Where Temple's bound loses for ¹A₁, ³A₁ and ³B₂ in two electrons on charges 1/2, 3/2, 1/2 and 1/2 (60° rhombus, R = 2.5 bohr)

Two electrons move in the continuum around fixed point charges: X(1), X(2), X(3) and X(4) go round a rhombus of side R, whose angle at X(1) is 60°, where R = 2.5. In atomic units Ĥ = h₁ + h₂ + 1/r₁₂, with h = −∇²/2 − (1/2)/r_X(1) − (3/2)/r_X(2) − (1/2)/r_X(3) − (1/2)/r_X(4). Energies omit the Coulomb energy among the centres, 2·(1/4)/2.5 + 3·(3/4)/2.5 + (1/4)/4.33 ≈ 1.158. The point group is C2v, with X(1) at (0, 2.17, −0.42), X(2) at (0, 0, 0.83), X(3) at (0, −2.17, −0.42) and X(4) at (0, 0, −1.67). In each of the sectors ¹A₁ (totally symmetric), ³A₁ and ³B₂ (transforming like y), the levels are E₀ ≤ E₁ ≤ …, with each multiplet counted once. How is a trial function's residual spread over kinetic energy, and what does weighting it gain?

Bounds are rounded outwards (lower ones and ρ down, upper ones up), and gaps and percentages come from the printed numbers. Gaps, w and w·m are rounded up, and shares of ‖r‖² down.

Certified lower bounds on the levels of h include −1.7367 (1a₁), −0.9773 (2a₁), −0.9007 (1b₂), −0.6793 (3a₁), −0.5482 (4a₁), −0.5037 (2b₂) and −0.4216 (3b₂). Their sums bound the levels of Ĥ, as the repulsion is positive. Bazley's projection, 1/r₁₂ ≥ (Q r₁₂ Q)⁻¹ with Q spanned by the pairs of 39 orbitals, restores part of it:

sector | some low configurations without repulsion | Bazley's E₀ ≥ | Bazley's E₁ ≥
¹A₁ | (1a₁)² −3.4734, 1a₁ 2a₁ −2.7140, 1a₁ 3a₁ −2.4160 | −2.7354 | −2.2504
³A₁ | 1a₁ 2a₁ −2.7140, 1a₁ 3a₁ −2.4160, 1a₁ 4a₁ −2.2849 | −2.3399 | −2.0965
³B₂ | 1a₁ 1b₂ −2.6374, 1a₁ 2b₂ −2.2404, 1a₁ 3b₂ −2.1583 | −2.2657 | −1.9741

For a normalized ψ of K symmetrized correlated Gaussians, λ = ⟨Ĥ⟩ is an upper bound and r = (Ĥ − λ)ψ is the residual. If λ < ρ ≤ E₁, then (Ĥ − E₀)(Ĥ − ρ) ≥ 0, which gives Temple's E₀ ≥ λ − ‖r‖²/(ρ − λ). Even with half its kinetic energy, h is certified to stay above −3.1. So with T the electrons' kinetic energy and any s > 0, Ĥ + c ≥ (T + s)/2 for c = 6.2 + s/2. Dividing the product by Ĥ + c discounts the residual's short wavelengths, and gives the weighted bound E₀ ≥ λ − μ(ρ + c)/(ρ − λ) for a certified μ ≥ 2⟨r|(T + s)⁻¹|r⟩. Both norms are rounded up far enough to cover the rounding of λ.

Both norms come from m(t) = ⟨r|exp(−tT)|r⟩, in which kinetic energies above about 1/t are damped: ‖r‖² = m(0), and μ must be at least 2∫exp(−st)m(t)dt over t > 0. That integrand is convex, so trapezoids overestimate it, and any μ ≥ Σ w·m will do. The weight w is exp(−st) times the lengths of the intervals beside t, with 2/s for the unbounded one. Each sector's first table has m for several bases, and that sum for the largest, all rounded up. Its second compares some smaller bases' gaps with their error, estimated by the height δ of their λ above the best one.

¹A₁ has ρ = −2.251, s = 2 and c = 7.2:

t | m, K = 16 | m, K = 64 | m, K = 256 | w | w·m
0 | 0.450 | 0.0682 | 0.0187 | 5.00×10⁻⁶ | 9.35×10⁻⁸
5×10⁻⁶ | not computed | not computed | 0.000987 | 2.00×10⁻⁵ | 1.98×10⁻⁸
2×10⁻⁵ | not computed | not computed | 0.000340 | 9.50×10⁻⁵ | 3.23×10⁻⁸
0.0001 | not computed | 0.00861 | 0.000104 | 0.000480 | 5.00×10⁻⁸
0.0005 | 0.110 | 0.00354 | 3.80×10⁻⁵ | 0.00190 | 7.22×10⁻⁸
0.002 | 0.0520 | 0.00131 | 1.56×10⁻⁵ | 0.00947 | 1.48×10⁻⁷
0.01 | 0.0213 | 0.000356 | 4.96×10⁻⁶ | 0.0471 | 2.34×10⁻⁷
0.05 | 0.00555 | 9.99×10⁻⁵ | 1.29×10⁻⁶ | 0.172 | 2.22×10⁻⁷
0.2 | 0.00113 | 2.25×10⁻⁵ | 2.74×10⁻⁷ | 0.637 | 1.75×10⁻⁷
1 | 0.000134 | 1.54×10⁻⁶ | 2.07×10⁻⁸ | 0.244 | 5.06×10⁻⁹

The sum is at most 1.06×10⁻⁶. With μ = 1.06×10⁻⁶ and λ = −2.7009727 the gap is 1.06×10⁻⁶·4.949/0.4499727 ≤ 0.0000117, against Temple's 0.0187/0.4499727 ≤ 0.0416. So E₀ ∈ [−2.7009844, −2.7009727].

K | λ | δ | ‖r‖² | μ | Temple gap/δ | weighted gap/δ
2 | −2.643 | 0.0580 | 1.88 | 0.103 | 83 | 22
4 | −2.674 | 0.0270 | 1.33 | 0.0408 | 116 | 18
16 | −2.6992 | 0.00177 | 0.450 | 0.00364 | 567 | 23
32 | −2.70068 | 0.000293 | 0.195 | 0.000691 | 1480 | 26
64 | −2.700941 | 3.17×10⁻⁵ | 0.0682 | 7.89×10⁻⁵ | 4782 | 27

³A₁ has ρ = −2.097, s = 2 and c = 7.2:

t | m, K = 16 | m, K = 64 | m, K = 256 | w | w·m
0 | 0.479 | 0.0922 | 0.0200 | 5.00×10⁻⁶ | 1.00×10⁻⁷
5×10⁻⁶ | not computed | not computed | 0.00155 | 2.00×10⁻⁵ | 3.10×10⁻⁸
2×10⁻⁵ | not computed | not computed | 0.000623 | 9.50×10⁻⁵ | 5.92×10⁻⁸
0.0001 | not computed | 0.0149 | 0.000230 | 0.000480 | 1.11×10⁻⁷
0.0005 | 0.152 | 0.00679 | 8.14×10⁻⁵ | 0.00190 | 1.55×10⁻⁷
0.002 | 0.0694 | 0.00247 | 3.18×10⁻⁵ | 0.00947 | 3.02×10⁻⁷
0.01 | 0.0293 | 0.000705 | 1.09×10⁻⁵ | 0.0471 | 5.14×10⁻⁷
0.05 | 0.00741 | 0.000196 | 3.31×10⁻⁶ | 0.172 | 5.70×10⁻⁷
0.2 | 0.00188 | 5.50×10⁻⁵ | 7.30×10⁻⁷ | 0.637 | 4.66×10⁻⁷
1 | 0.000227 | 5.32×10⁻⁶ | 5.65×10⁻⁸ | 0.244 | 1.38×10⁻⁸

The sum is at most 2.33×10⁻⁶. With μ = 2.33×10⁻⁶ and λ = −2.3347529 the gap is 2.33×10⁻⁶·5.103/0.2377529 ≤ 0.0000501, against Temple's 0.0200/0.2377529 ≤ 0.0842. So E₀ ∈ [−2.3348030, −2.3347529].

K | λ | δ | ‖r‖² | μ | Temple gap/δ | weighted gap/δ
1 | −2.131 | 0.204 | 1.70 | 0.278 | 245 | 205
2 | −2.269 | 0.0658 | 1.62 | 0.0919 | 143 | 41
4 | −2.302 | 0.0328 | 1.16 | 0.0376 | 173 | 29
8 | −2.323 | 0.0118 | 0.738 | 0.0185 | 277 | 35
16 | −2.3320 | 0.00275 | 0.479 | 0.00510 | 741 | 40

³B₂ has ρ = −1.975, s = 2 and c = 7.2:

t | m, K = 16 | m, K = 64 | m, K = 256 | w | w·m
0 | 0.305 | 0.0789 | 0.0173 | 5.00×10⁻⁶ | 8.65×10⁻⁸
5×10⁻⁶ | not computed | not computed | 0.000956 | 2.00×10⁻⁵ | 1.92×10⁻⁸
2×10⁻⁵ | not computed | not computed | 0.000369 | 9.50×10⁻⁵ | 3.51×10⁻⁸
0.0001 | not computed | 0.00567 | 0.000134 | 0.000480 | 6.44×10⁻⁸
0.0005 | 0.0606 | 0.00225 | 4.99×10⁻⁵ | 0.00190 | 9.49×10⁻⁸
0.002 | 0.0256 | 0.00104 | 2.18×10⁻⁵ | 0.00947 | 2.07×10⁻⁷
0.01 | 0.0113 | 0.000351 | 8.56×10⁻⁶ | 0.0471 | 4.04×10⁻⁷
0.05 | 0.00427 | 0.000108 | 2.88×10⁻⁶ | 0.172 | 4.96×10⁻⁷
0.2 | 0.00126 | 2.74×10⁻⁵ | 6.93×10⁻⁷ | 0.637 | 4.42×10⁻⁷
1 | 0.000148 | 2.44×10⁻⁶ | 5.72×10⁻⁸ | 0.244 | 1.40×10⁻⁸

The sum is at most 1.87×10⁻⁶. With μ = 1.87×10⁻⁶ and λ = −2.2598234 the gap is 1.87×10⁻⁶·5.225/0.2848234 ≤ 0.0000344, against Temple's 0.0173/0.2848234 ≤ 0.0608. So E₀ ∈ [−2.2598578, −2.2598234].

K | λ | δ | ‖r‖² | μ | Temple gap/δ | weighted gap/δ
1 | −2.069 | 0.191 | 1.31 | 0.246 | 73 | 72
2 | −2.204 | 0.0558 | 1.39 | 0.0841 | 109 | 34
4 | −2.241 | 0.0188 | 0.987 | 0.0300 | 197 | 31
16 | −2.2583 | 0.00152 | 0.305 | 0.00261 | 708 | 32

At most 2.72 m(t) of ‖r‖² can lie at kinetic energies T < 1/t, so the rest lies higher. That share is shown for the largest basis, using a lower bound on its ‖r‖². The table also gives the factors by which the error and the two norms fall as K grows, and the enclosure's width relative to the ionization energy (the ion's ground energy, from a separate trial function, less this level's upper bound: −1.736 + 2.700 = 0.964 for ¹A₁, −1.736 + 2.334 = 0.598 for ³A₁, −1.736 + 2.259 = 0.523 for ³B₂).

sector | share of ‖r‖² | K | δ falls by | μ by | ‖r‖² by | width | seconds for the largest basis
¹A₁ | 1 − 2.72·0.000987/0.0186 ≥ 85% at T > 200000 | 16 → 64 | 56 | 46 | 6.6 | 0.0012% | 94
³A₁ | 1 − 2.72·0.00155/0.0199 ≥ 78% at T > 200000 | 4 → 16 | 12 | 7.4 | 2.4 | 0.0084% | 92
³B₂ | 1 − 2.72·0.000956/0.0172 ≥ 84% at T > 200000 | 2 → 16 | 37 | 32 | 4.6 | 0.0066% | 100